³²Al in Elliott's model with pairing: Casimir bounds

³²Al is modelled as five protons and eleven neutrons in the sd shell, a finite basis of six oscillator orbitals, outside ¹⁶O. In MeV,
H = −0.02 Q·Q − 0.2 P,
where Q = Σ √(16π/5) r²Y₂ is Elliott's quadrupole operator within the shell (oscillator length 1), and P is isovector pairing, which has the eigenvalue 6 on one fully coherent L = S = 0 pair. Bound the ground-state energy E.

After allowing for any numerical error, bounds are rounded outwards (lower ones down, upper ones up). Gaps come from the printed numbers.

E is at least the sum of the terms' separate minima, which group theory bounds. Q·Q = 4C − 3L(L + 1) ≤ 4C, with the SU(3) Casimir C = λ² + μ² + λμ + 3λ + 3μ. The orbital symmetry is a Young diagram of 16 boxes, with at most four columns (for the four spin–isospin states), the first two holding at least 11. Its greatest C comes from giving its rows to orbitals (n_z, n_x, n_y) in an extreme order, with λ = Σ(n_z − n_x) and μ = Σ(n_x − n_y). For [4 4 3 2 2 1],
4·(2,0,0) + 4·(1,1,0) + 3·(0,2,0) + 2·(1,0,1) + 2·(0,1,1) + (0,0,2) = (14, 12, 6), so (λ, μ) = (2, 6) and C = 76.
Another order gives 4·(2,0,0) + 4·(1,1,0) + 3·(1,0,1) + 2·(0,2,0) + 2·(0,1,1) + (0,0,2) = (15, 10, 7), so (λ, μ) = (5, 3) and C = 73.
The six diagrams are:
diagram | quanta | (λ, μ) | C | −0.08 C
[4 4 3 2 2 1] | (14, 12, 6) | (2, 6) | 76 | −6.08
[4 3 3 3 2 1] | 4·(2,0,0) + 3·(1,1,0) + 3·(1,0,1) + 3·(0,2,0) + 2·(0,1,1) + (0,0,2) = (14, 11, 7) | (3, 4) | 58 | −4.64
[4 4 2 2 2 2] | 4·(2,0,0) + 4·(1,1,0) + 2·(1,0,1) + 2·(0,2,0) + 2·(0,1,1) + 2·(0,0,2) = (14, 10, 8) | (4, 2) | 46 | −3.68
[4 3 3 2 2 2] | 4·(2,0,0) + 3·(1,1,0) + 3·(1,0,1) + 2·(0,2,0) + 2·(0,1,1) + 2·(0,0,2) = (14, 9, 9) | (5, 0) | 40 | −3.2
[3 3 3 3 3 1] | 3·(2,0,0) + 3·(1,1,0) + 3·(1,0,1) + 3·(0,2,0) + 3·(0,1,1) + (0,0,2) = (12, 12, 8) | (0, 4) | 28 | −2.24
[3 3 3 3 2 2] | 3·(2,0,0) + 3·(1,1,0) + 3·(1,0,1) + 3·(0,2,0) + 2·(0,1,1) + 2·(0,0,2) = (12, 11, 9) | (1, 2) | 16 | −1.28

The SO(5) quasi-spin Casimir gives P = (16 − v)(14 − v)/8 + [t(t + 1) − T(T + 1)]/2, when v nucleons of isospin t are unpaired. For T ≥ 3, its greatest values are 18 at (v, t, T) = (0, 0, 4), 16 at (2, 1, 3), 15 at (2, 0, 3), 12 at (2, 1, 4) and 12 at (4, 2, 3). Together, E ≥ −6.08 − 0.2·18 = −9.68 MeV.

The density-matrix conditions DQG (⟨O†O⟩ ≥ 0 for O quadratic in the nucleon operators) and T1, T2 (⟨O†O + OO†⟩ ≥ 0 for cubic O), averaged over isospin with ⟨T²⟩ ≥ 12, treat the terms together. The caps Q·Q ≤ 304 and P ≤ 18 can be added to them. Gaps to the best upper bound are shares of the quadrupole energy's cap, 6.08 MeV, and the relaxations' means are uncertified.
method | bound | gap | ⟨Q·Q⟩ | ⟨P⟩ | time
separate minima | ≥ −9.68 | 22% | – | – | –
DQG | ≥ −14.64 | 104% | 511.83 | 21.99 | 70 ms
DQG, caps | ≥ −9.68 | 22% | 304.00 | 18.00 | 70 ms
DQG, T1, T2 | ≥ −11.73 | 56% | 400.60 | 18.54 | 0.8 s
DQG, T1, T2, caps | ≥ −9.68 | 22% | 304.00 | 18.00 | 0.6 s
Hartree–Fock | ≤ −7.16 | – | 263.33 | 9.50 | 0.2 s
diagonalization | ≤ −8.33 | – | 293.67 | 12.33 | 0.2 s

The DQG optimum exceeds Q·Q's cap by 207.83 and P's cap by 3.99. Adding one cap alone raises its bound to −10.49 for Q·Q and −13.85 for P. With T1 and T2, the optimum exceeds Q·Q's cap by 96.6 and P's cap by 0.54. Bounding only the mean of T² admits states of lower isospin, for which these caps needn't hold. In the best trial state, the terms fall short of their caps by 0.02·(304 − 293.67) ≈ 0.21 MeV (Q·Q) and 0.2·(18 − 12.33) ≈ 1.13 MeV (P). In all, −9.68 ≤ E ≤ −8.33 MeV. Any other diagram raises the separate minima by at least 1.44, and E is at most 1.35 above them, so the ground state has weight at least 1 − 1.35/1.44 ≥ 0.06 in [4 4 3 2 2 1].